Making a bootstrap see the offset charge of two capacitively coupled Josephson junctions

Superconducting islands 1 and 2 and the ground, 0, are joined by the junctions 1–0 and 1–2. A junction of the default area, 1, has capacitance C and Josephson energy 0.5, in units of e²/2C. A further capacitance C joins 2–0. H = 4(n − g)ᵀc⁻¹(n − g) + V, where c is the capacitance matrix in units of C, nⱼ = −i ∂/∂φⱼ counts Cooper pairs, with no cut-off, the offset charges are g = (0.5, 0), and
  V = −0.5 cos φ₁ − 0.5 cos(φ₁ − φ₂).
Bound the ground energy E₀.

Bounds, including those on the charging energy, ε and the shift, are rounded outwards (lower ones down, upper ones up). Gaps and percentages come from the printed numbers.

Here c = [2, −1; −1, 2], so the charging energy at g = 0 is (8n₁² + 8n₁n₂ + 8n₂²)/3. With the offsets it is (8n₁² + 8n₁n₂ + 8n₂² − 8n₁ − 4n₂ + 2)/3. With uⱼ = exp(iφⱼ), n − g has the same commutators as n, so squares alone can't prove more than the ground energy at g = 0. But charges are integers, which makes each of these products P nonnegative:
  n₁(n₁ − 1), n₂(n₂ − 1), (n₁ + n₂)(n₁ + n₂ − 1), (n₁ − n₂)(n₁ − n₂ − 1)

Subtracting
  0.9n₁(n₁ − 1) + 1.2(n₁ + n₂)(n₁ + n₂ − 1)
leaves the charging energy (17n₁² + 8n₁n₂ + 44n₂² − 17n₁ − 4n₂ + 20)/30, which is at least 0.525 for all real n. Its offset can only raise the energy, so E₀ ≥ 0.525 + min ε, where ε is the local energy of any exp F under (17n₁² + 8n₁n₂ + 44n₂²)/30 + V. Take
  F = 0.47 cos φ₁ + 0.22 cos(φ₁ − φ₂)
  ∂₁F = −0.47 sin φ₁ − 0.22 sin(φ₁ − φ₂)
  ∂₂F = 0.22 sin(φ₁ − φ₂)
  ε = (−63205 − 140200 cos φ₁ − 26884 cos φ₂ + 37553 cos 2φ₁ − 66800 cos(φ₁ − φ₂) + 26884 cos(2φ₁ − φ₂) + 25652 cos(2φ₁ − 2φ₂))/600000
A sum of squares proves ε ≥ −0.41, so E₀ ≥ 0.115. With more harmonics,
  F = 0.65 cos φ₁ + 0.05 cos φ₂ − 0.03 cos 2φ₁ + 0.25 cos(φ₁ − φ₂) − 0.01 cos(2φ₁ − φ₂) − 0.01 cos(2φ₁ − 2φ₂)
  ε = (−106970 − 72440 cos φ₁ + 1126 cos φ₂ + 31385 cos 2φ₁ + 6500 cos(φ₁ + φ₂) − 28400 cos(φ₁ − φ₂) + 788 cos 2φ₂ − 13260 cos 3φ₁ − 240 cos(2φ₁ + φ₂) + 24090 cos(2φ₁ − φ₂) + 13380 cos(φ₁ − 2φ₂) + 612 cos 4φ₁ − 7800 cos(3φ₁ − φ₂) − 9635 cos(2φ₁ − 2φ₂) + 360 cos(4φ₁ − φ₂) − 6680 cos(3φ₁ − 2φ₂) − 800 cos(2φ₁ − 3φ₂) + 408 cos(4φ₁ − 2φ₂) − 5300 cos(3φ₁ − 3φ₂) + 264 cos(4φ₁ − 3φ₂) + 212 cos(4φ₁ − 4φ₂))/600000
Now ε ≥ −0.31, so E₀ ≥ 0.215. On the charge states (−1, 1), (0, 0), (0, 1), (1, −1), (1, 0),
  H = [14/3, −0.25, −0.25, 0, 0; −0.25, 2/3, 0, −0.25, −0.25; −0.25, 0, 2, 0, −0.25; 0, −0.25, 0, 2, 0; 0, −0.25, −0.25, 0, 2/3],
and the vector (0.07, 1, 0.16, 0.15, 0.97) gives E₀ ≤ 0.369.

Level L imposes ⟨O†O⟩ ≥ 0 on products of up to L of V's exponentials, or up to L − 1 and one charge, and ⟨O†PO⟩ ≥ 0 on products of up to L − 1. The duals are checked exactly. The gap is the distance to the best upper bound, relative to the shift E₀(g) − E₀(0) ≈ 0.440.

L | free moments | lower bound without P | with P | gap | seconds
1 | 15 | −0.18 | 0.18 | 0.38 | 0.02
2 | 67 | −0.0937 | 0.3442 | 0.0075 | 0.2
3 | 167 | −0.092852 | 0.347443 | 1.7×10⁻⁴ | 2
4 | 315 | −0.0928468 | 0.3475147 | 9.3×10⁻⁶ | 17

A trial state with all |nⱼ| ≤ 15 gives E₀ ≤ 0.3475188. At g = 0, the last bound without P and a similar trial state put E₀(0) in [−0.0928468, −0.0928467], so the shift lies in [0.4403614, 0.4403656]. At level 2 the heaviest term with P is about 1.1 O†PO, with P = (n₁ + n₂)(n₁ + n₂ − 1) and O ≈ 1 − 0.1u₁ − 0.1u₁⁻¹ + 0.1u₁u₂⁻¹ + 0.1u₁⁻¹u₂, rounded to tenths and without any smaller terms.

kept at level 2 (selected cases) | lower bound | part of the full gain
no P | −0.0937 | 0%
only ⟨P⟩ ≥ 0 | 0.2775 | 84.8%
only single islands' P | 0.2192 | 71.5%
only P = n₁(n₁ − 1) | 0.2192 | 71.5%
only P = n₂(n₂ − 1) | −0.0937 | 0%
only P = (n₁ + n₂)(n₁ + n₂ − 1) | 0.2795 | 85.2%
everything | 0.3442 | 100%

The last optimum without P has ⟨n⟩ = g, and its least ⟨P⟩ is ⟨(n₁ + n₂)(n₁ + n₂ − 1)⟩ = −0.23, which no integer charge allows.

As the first offset varies:

g₁ | E₀, from level 2 and a trial state
0 | [−0.09362, −0.09284]
0.1 | [−0.0697, −0.0684]
0.2 | [0.0020, 0.0037]
0.3 | [0.1167, 0.1191]
0.4 | [0.2581, 0.2606]